Magnetization steps of spins 1 on an octahedron with a site inserted in each edge

All 18 sites have spin s = 1. H = Σ J Sᵢ·Sⱼ over 24 bonds:
J = 1 on 1–7, 1–8, 1–9, 1–10, 2–7, 2–11, 2–12, 2–13, 3–8, 3–11, 3–14, 3–15, 4–9, 4–14, 4–16, 4–17, 5–10, 5–12, 5–16, 5–18, 6–13, 6–15, 6–17, 6–18
Bound the lowest energy E(S) of each total spin. With M the total Sᶻ, which M are provably the ground state's in H − hM?

Bounds on E(S) are rounded outwards (lower ones down, upper ones up). Gaps, steps and percentages come from the printed numbers.

The polarized state has E(18) = 24×1 = 24. A magnon Σ uᵢS⁻ᵢ lowers this by ε if εuᵢ = Σⱼ J sⱼ(uᵢ − uⱼ). Here Σⱼ J sⱼ is 4 on {1…6} and 2 on {7…18}, which leads to ε(ε − 2)⁶(ε − 6)(ε² − 6ε + 4)³(ε² − 6ε + 6)² = 0. The largest ε is 6. With each spin split into 2s spins 1/2, magnons are bosons whose hard cores and SᶻSᶻ repulsion (J > 0) only raise the energy, so E(18 − k) ≥ 24 − 6k, and ε is the saturation field. A mode with this ε has u = 2 on {1…6} and −1 on {7…18}.

For S = 8, split H − 4M into solvable pieces and their symmetry images, whose minima add up to a lower bound. S(A) sums the spins on the sites A, and a ⊗ b → c gives the sizes of two spins and of their sum. M′ is a piece's own M:
  S₁·S(7,9) − 2M′ is least at 1 ⊗ 2 → 1: −3 − 2×1 = −5 [12 images]
The pieces' fields total 2×2 = 4 on every site. The sum is −12×5 = −60, so at M = S, E(S) ≥ −60 + 4S.

A moment bound minimizes ⟨H⟩ requiring only ⟨O†O⟩ ≥ 0 for spin polynomials O of a given degree (at degree 3, scalars and vectors on connected sites), and that S² acts as S(S+1) in the moments used. From degree 2 it also uses two facts about a sector's lowest state: ⟨[H, Sᵢ·Sⱼ×Sₖ]⟩ = 0, and ⟨[O, [H, O]]⟩ ≥ 0 for O = Σ c Sᵢ·Sⱼ. At S = 8 the sizes are 9 (<0.1 s), 339 (0.7 s) and 829 (2 s) moments. Certified bounds on E(S), with the pieces retuned for each S:
S | multiplets | magnons ≥ | pieces ≥ | degree 1 ≥ | degree 2 ≥ | degree 3 ≥ | trial ≤
17 | 17 | 18.000 | 18.000 | −9.001 | 17.689 | 17.996 | 18.000
16 | 153 | 12.000 | 12.000 | −14.667 | 11.713 | 12.146 | 12.218
15 | 951 | 6.000 | 6.000 | −20.001 | 6.069 | 6.561 | 6.688
14 | 4539 | 0.000 | 0.000 | −25.001 | 0.758 | 1.278 | 1.435
13 | 17,595 | −6.000 | −6.000 | −29.667 | −4.217 | −3.686 | −3.512
12 | 57,324 | −12.000 | −12.000 | −34.001 | −8.854 | −8.334 | −8.141
11 | 160,548 | −18.000 | −16.000 | −38.001 | −13.151 | −12.662 | −12.452
10 | 392,598 | −24.000 | −20.000 | −41.667 | −17.104 | −16.665 | −16.448
9 | 847,382 | −30.000 | −24.000 | −45.001 | −20.711 | −20.336 | −20.124
8 | 1,626,322 | −36.000 | −28.000 | −48.001 | −23.966 | −23.662 | −23.470
7 | 2,787,966 | −42.000 | −30.000 | −46.260 | −26.857 | −26.630 | −26.475
6 | 4,276,350 | −48.000 | −30.000 | −44.542 | −29.239 | −29.147 | −29.126
5 | 5,860,206 | −54.000 | −30.000 | −42.851 | −28.266 | −28.121 | −27.873
4 | 7,131,024 | −60.000 | −30.000 | −41.192 | −27.317 | −27.110 | −26.713
3 | 7,596,144 | −66.000 | −30.000 | −39.570 | −26.425 | −26.152 | −25.535
2 | 6,857,307 | −72.000 | −30.000 | −37.991 | −25.607 | −25.271 | −24.432
1 | 4,805,595 | −78.000 | −30.000 | −36.454 | −24.891 | −24.493 | −23.422
0 | 1,730,787 | −84.000 | −30.000 | −34.545 | −24.312 | −23.858 | −22.997

Relative to the spectrum's width, about 24 + 29.126 = 53.126, the worst gaps to the trial energies are 115% for magnons (at S = 0), 13% for pieces (at S = 0), 51% for degree 1 (at S = 17), 2.8% for degree 2 (at S = 1) and 2.0% for degree 3 (at S = 1).

M = S is lowest wherever its trial energy − hS is below the lower bound − hS′ of every other spin S′. That proves these steps below saturation:
  M = 6 between h = 0 and −26.63 + 29.126 = 2.496
  M = 7 between h = −26.475 + 29.147 = 2.672 and −23.662 + 26.475 = 2.813
  M = 14 between h = 1.435 + 3.686 = 5.121 and 6.561 − 1.435 = 5.126
  M = 15 between h = 6.688 − 1.278 = 5.41 and 12.146 − 6.688 = 5.458
  M = 16 between h = 12.218 − 6.561 = 5.657 and 18 − 12.218 = 5.782
  M = 17 between h = 18 − 12.146 = 5.854 and 24 − 18 = 6
The widest of these, at 1/3 of the full M, spans 42% of the saturation field. With the upper and lower bounds swapped, the same test shows that S = 0, 1, 2, 3, 4 and 5 are never lowest at any h ≥ 0. The table leaves M = 8, 9, 10, 11, 12 and 13 undecided. The graph is bipartite, so Lieb–Mattis gives S = 6 at h = 0 without any numerics.